Weighted clusters for the spin-1 bilinear-biquadratic model on the bond-decorated tungsten carbide net, b = 0.5

Spins 1 sit on the infinite tungsten carbide net with an extra site on every bond. Its 3D cell has eight sites (A1, A2, B1 to B6), and B5(0,1,1) is B5 shifted by (0,1,1) cells. Each cell's twelve bonds are equivalent, with J = 1: A1–B1, A1–B2, A1–B3, A1–B4, A1–B5(0,1,1), A1–B6(−1,0,0), A2–B1, A2–B2(0,0,−1), A2–B3(1,0,−1), A2–B4(0,−1,0), A2–B5, A2–B6.
H = Σ J [Sᵢ·Sⱼ + b (Sᵢ·Sⱼ)²] counts each bond once, with b = 0.5 and ħ = 1. Bound the ground-state energy per site, e.

Bounds are rounded outwards (lower ones down, upper ones up). Unless stated otherwise, gaps and percentages come from the printed numbers.

Let c be the mean of ⟨S·S⟩ over the bonds and q that of ⟨(S·S)²⟩ over the bonds. Then e = 1.5 c + 0.75 q. One bond has S·S = −2, −1, 1 at total spin 0, 1, 2, with levels 0, −0.5, 1.5. Term by term, e ≥ −(3/2) × 0.5 = −0.7500.

Any state bounds e from above. These repeat a unit along the given cell vectors, perhaps with commuting or disjoint gates on top, so that interval arithmetic can evaluate them on the infinite lattice.
optimized unit | repeated by | e ≤
eight unentangled spins | (1,0,0) (0,1,0) (0,0,1) | 10⁻⁶
one 8-site cluster | (1,0,0) (0,1,0) (0,0,1) | −0.0793
one 10-site and one 6-site cluster joined by four 3-site gates | (1,1,−1) (1,0,0) (0,1,1) | −0.1263

For Anderson's cluster bound, spread one cell's total couplings, 12 for c and 6 for q, over the matching terms in a cluster, to make an operator W. Averaged over its symmetry copies, ⟨W⟩ = 8e in the ground state, so e ≥ λ/8 for its lowest eigenvalue λ. The weights can be tuned, and other terms added with weights that cancel over equivalent places, since neither changes that average. These are six of 38 clusters tried with tuned weights, each the best trade-off of bound and simplicity in its size range, except IV, picked as a weaker contrast:
I, A1 with three of its six neighbours: A1, B1, B4, B6(−1,0,0)
II, A1 with four of its six neighbours: A1, B3, B5(0,1,1), B4, B6(−1,0,0)
III, A1 with its six neighbours: A1, B1, B2, B3, B4, B6(−1,0,0), B5(0,1,1)
IV, a bond with three of its six neighbours and two further sites: A1, B1, A2, B4, B6(−1,0,0), A2(−1,0,0), A2(0,1,0)
V, A1 with its six neighbours and one further site: A1, B1, B4, B6(−1,0,0), B2, B3, B5(0,1,1), A2
VI, A1 with its six neighbours and three further sites: A1, B1, B4, B6(−1,0,0), B2, B3, B5(0,1,1), A2, A2(−1,0,0), A2(0,1,0)

The table has certified lower bounds on e, with the number of free weights in brackets. The gap is from a row's best bound to the best trial state's energy, relative to 1.1263, that state's depth below the infinite-temperature energy 1.
cluster | sites | bonds | equal weights | tuned weights | added pair terms | added four-site terms | gap | seconds
I | 4 | 3 | −0.3624 | none free | none free | none free | 21% | <0.1
II | 5 | 4 | −0.2422 | none free | none free | none free | 10% | <0.1
III | 7 | 6 | −0.1634 | none free | none free | none free | 3.3% | <0.1
IV | 7 | 6 | −0.4705 | −0.3527 (2) | none free | none free | 20% | 0.2
V | 8 | 7 | −0.2207 | −0.1627 (8) | −0.1608 (20) | −0.1607 (63) | 3.1% | 16
VI | 10 | 9 | −0.2956 | −0.1614 (4) | −0.1603 (6) | not run | 3.0% | 31
On VI, tuned weights close 79% of the gap from −0.2956 and added pair terms 0.65%. The 5 sites of II beat the 7 of IV by 0.1105.

Number the sites of VI from 1 to 10. Each row's terms share its weight evenly.
for | terms | equal weight | mean in a ground state of that W | tuned weight
c | 1–2, 1–3, 1–4 | 4 | −0.847 | 5.84
c | 1–5, 1–6, 1–7 | 4 | −1.040 | 5.79
c | 2–8, 3–10, 4–9 | 4 | −1.016 | 0.37
q | 1–2, 1–3, 1–4 | 2 | 1.632 | 2.87
q | 1–5, 1–6, 1–7 | 2 | 1.901 | 2.87
q | 2–8, 3–10, 4–9 | 2 | 1.093 | 0.26
Equal weights let q be 1.093 on 2–8 but 1.901 on the equivalent 1–5. Tuning gives these two terms the weights 0.087 and 0.96, and both means become 2.026 in a mixture of the tuned W's lowest states. For total Sᶻ = 0, 1, 2, 3, 4, W's lowest levels are −1.2910, −1.2910, −1.2910, −1.2902, −1.2899, and no other sector goes below the least of them. With these rounded weights, interval Cholesky factorization proves W ≥ −1.2911, so e ≥ −0.1614.

That optimum still tells apart operators that the lattice makes equivalent. Added terms equalize the sets (a) and (b) in turn.
set | added terms | mean just before its turn | weight
(a) | S·S on 2–3, 2–4, 3–4 | 0.966 | −0.547
(a) | S·S on 5–6, 5–7, 6–7 | 0.983 | 0.547
(b) | (S·S)² on 2–3, 2–4, 3–4 | 1.020 | 0.768
(b) | (S·S)² on 5–6, 5–7, 6–7 | 1.016 | −0.768
The six earlier weights are now 6.195, 5.218, 0.587, 3.183, 2.399, 0.418. With this rounding, W ≥ −1.2822, so e ≥ −0.1603, a gain of 0.0011. With unrounded weights, the two steps bring 82% and 18% of the gain.

So −0.1603 ≤ e ≤ −0.1263, which is 0.1263 to 0.1603 below the unentangled state's 0. Diagonalizing 8 sites with periods (1,0,0) (0,1,0) (0,0,1) gives an uncertified −0.1565.
uncertified mean | optimum of cluster VI | best trial state | difference × coefficient in e
c | −1.1187 | −1.0901 | 0.0429
q | 2.0239 | 2.0118 | −0.0091
The last column adds up to 0.0338, which differs from cluster VI's gap of 0.0340 owing to rounding.

Retuning cluster V, without added terms, at other values of b gives these bounds, beside its uncertified means:
b | e ≥ | c | q
−0.1 | −2.0787 | −1.17 | 2.20
0.1 | −1.4243 | −1.17 | 2.16
0.3 | −0.7836 | −1.15 | 2.11
0.7 | 0.3857 | −0.80 | 1.51
0.9 | 0.8083 | −0.63 | 1.30
1.3 | 1.4570 | −0.34 | 1.01
Used as a trial state at another b, the original ground state has energy e + (1.5 q)(b − 0.5), which can't be below that row's bound. Since e ≤ −0.1263, b = 0.7 gives q ≥ (0.3857 + 0.1263)/0.3 ≥ 1.706 and b = 0.1 gives q ≤ (−1.4243 + 0.1263)/(−0.6) ≤ 2.164.